One qubit and two modes with rotating-wave and transverse coupling

With Pauli matrices X, Y, Z and untruncated oscillators a and b, in units of a's quantum,
H = 1.5Z + a†a + 0.5b†b + [(0.5X − 0.5iY)a† + h.c.] + 0.8X(b + b†).
Bound the ground energy E from below, by sums of squares and by constraints on the ground state's moments.

Bounds are rounded outwards (lower ones down, upper ones up). Gaps and percentages come from the printed numbers, unless stated otherwise.

H is real and commutes with Z(−1)^(a†a + b†b). A Ritz state with up to 16 quanta gives E ≤ −1.95473, which is S ≈ 0.455 below the uncoupled level at −1.500. Dropping the squares A†A with A = 0.5X − 0.5iY + a and 0.5A†A with A = 1.6X + b leaves −1.78 + Z, so E ≥ −2.7800, a gap of 1.8 S.

Any other squares A†A may be dropped too, if what remains acts on the qubit alone. Letting A combine a, a†, b, b† and qubit operators of the same symmetry gives −2.0950, closing 83% of that gap. Further terms in A, the best pair first:
Zb and Zb†: −2.0065, 94% closed (in their place, the pair with Za would reach about −2.0591).

Rounded, such a certificate is H = R + Σ Qᵢⱼvᵢ†vⱼ, with Q positive semidefinite and given by its lower triangle:
v = (X, iY, a, a†, b, b†, Zb, Zb†),
Q = [0.679; −0.776, 1.266; 0.531, −0.4, 0.986; −0.031, 0.1, 0, 0.014; 0.012, 0.013, −0.003, 0.005, 0.005; 0.081, −0.068, −0.005, 0.003, 0.008, 0.027; −0.204, 0.607, 0.003, 0.074, 0.026, 0.008, 0.436; −0.123, 0.1, −0.074, −0.003, −0.008, −0.026, −0.008, 0.032].
Expanding reproduces H's terms with oscillators, for example:
Xa: 0.531 − 0.031 = 0.5
iYa: 0.4 + 0.1 = 0.5
Xb: 0.012 + 0.081 + 0.607 + 0.1 = 0.8
a†a: 0.986 + 0.014 = 1
b†b: 0.005 + 0.027 + 0.436 + 0.032 = 0.5
iYb: 0.204 − 0.123 − 0.013 − 0.068 = 0
ab: −0.005 + 0.005 = 0
b†a: −0.003 + 0.003 = 0
b²: 0.008 − 0.008 = 0
Zab: −0.074 + 0.074 = 0
What remains is R = −2.018, so E ≥ −2.018. This short version closes 92% of the first gap.

Allowing every A that is linear in the oscillators is the same as minimizing ⟨H⟩ over moments of degree 2 with all ⟨A†A⟩ ≥ 0, and gives −2.0056. An eigenstate also has ⟨[H, O]⟩ = 0, which that optimum violates. Of the most violated cases, these four gain most, with shares from unrounded bounds:
[H, Xb] = −0.8 − 0.5Xb + 3iYb + Zab − Za†b has the mean 0.12. Imposed alone, it closes 22% of what is left.
[H, Xa] = −0.5 − 0.5Z − Xa + 3iYa + Za² − Za†a has the mean 0.034. Imposed alone, it closes under 1% of what is left.
[H, iYb] = −0.8Z + 3Xb − 0.5iYb − Zab − Za†b − 1.6(Zb² + Zb†b) has the mean 0.11. Imposed alone, it closes under 1% of what is left.
[H, iYa] = −0.5 − 0.5Z + 3Xa − iYa − Za² − Za†a − 1.6(Zab + Zb†a) has the mean 0.037. Imposed alone, it closes under 1% of what is left.
A ground state has ⟨O†[H, O]⟩ ≥ 0 as well, since O cannot lower its energy. The cases that limit the fourth moments are
O = a²: ⟨Xa†²a − iYa†²a + 2a†²a²⟩ ≤ 0.
O = ab: ⟨0.8Xa†b†a + 0.5Xa†b†b − 0.5iYa†b†b + 1.5a†b†ab⟩ ≤ 0.
O = b²: ⟨1.6Xb†²b + b†²b²⟩ ≤ 0.

In the table O runs over the products whose commutator fits the degree, and ⟨Oᵢ†[H, Oⱼ]⟩ is a positive matrix.
constraints | moments | lower bound | gap/S | time
degree 2: squares | 17 | −2.0056 | 0.11 | 10 ms
and [H, O] | 17 | −1.9681 | 0.029 | 20 ms
and O†[H, O] | 17 | −1.9681 | 0.029 | 20 ms
degree 4: squares alone | 75 | −2.0056 | 0.11 | 50 ms
and O†[H, O] for O = a², ab, b² | 75 | −1.9661 | 0.025 | 40 ms
and [H, O] | 75 | −1.9568 | 0.0045 | 40 ms
and O†[H, O] | 75 | −1.95500 | 5.9e-4 | 50 ms
Squares of degree 4 alone gain nothing, as their quartic terms cannot cancel. The solver's residuals are bounded with the ground state's ‖aᵏψ‖ ≤ 1 and ‖bᵏψ‖ ≤ 1.6ᵏ, which follow from taking those powers for O. Maximizing ⟨H⟩ under the last row's constraints gives E ≤ −1.941 with no trial state.

With ⟨H⟩ held below the Ritz bound, the sixth row encloses these moments of the equal mixture of ground states:
moment | first row's optimum (uncertified) | proved
⟨Z⟩ | −0.558 | [−0.59, −0.55]
⟨Xa⟩ | −0.307 | [−0.31, −0.28]
⟨iYa⟩ | −0.022 | [−0.033, −0.027]
⟨Xb⟩ | −1.131 | [−1.10, −1.01]
⟨a²⟩ | 0.142 | [0.12, 0.14]
⟨a†a⟩ | 0.150 | [0.14, 0.16]
⟨b†b⟩ | 1.641 | [1.43, 1.61]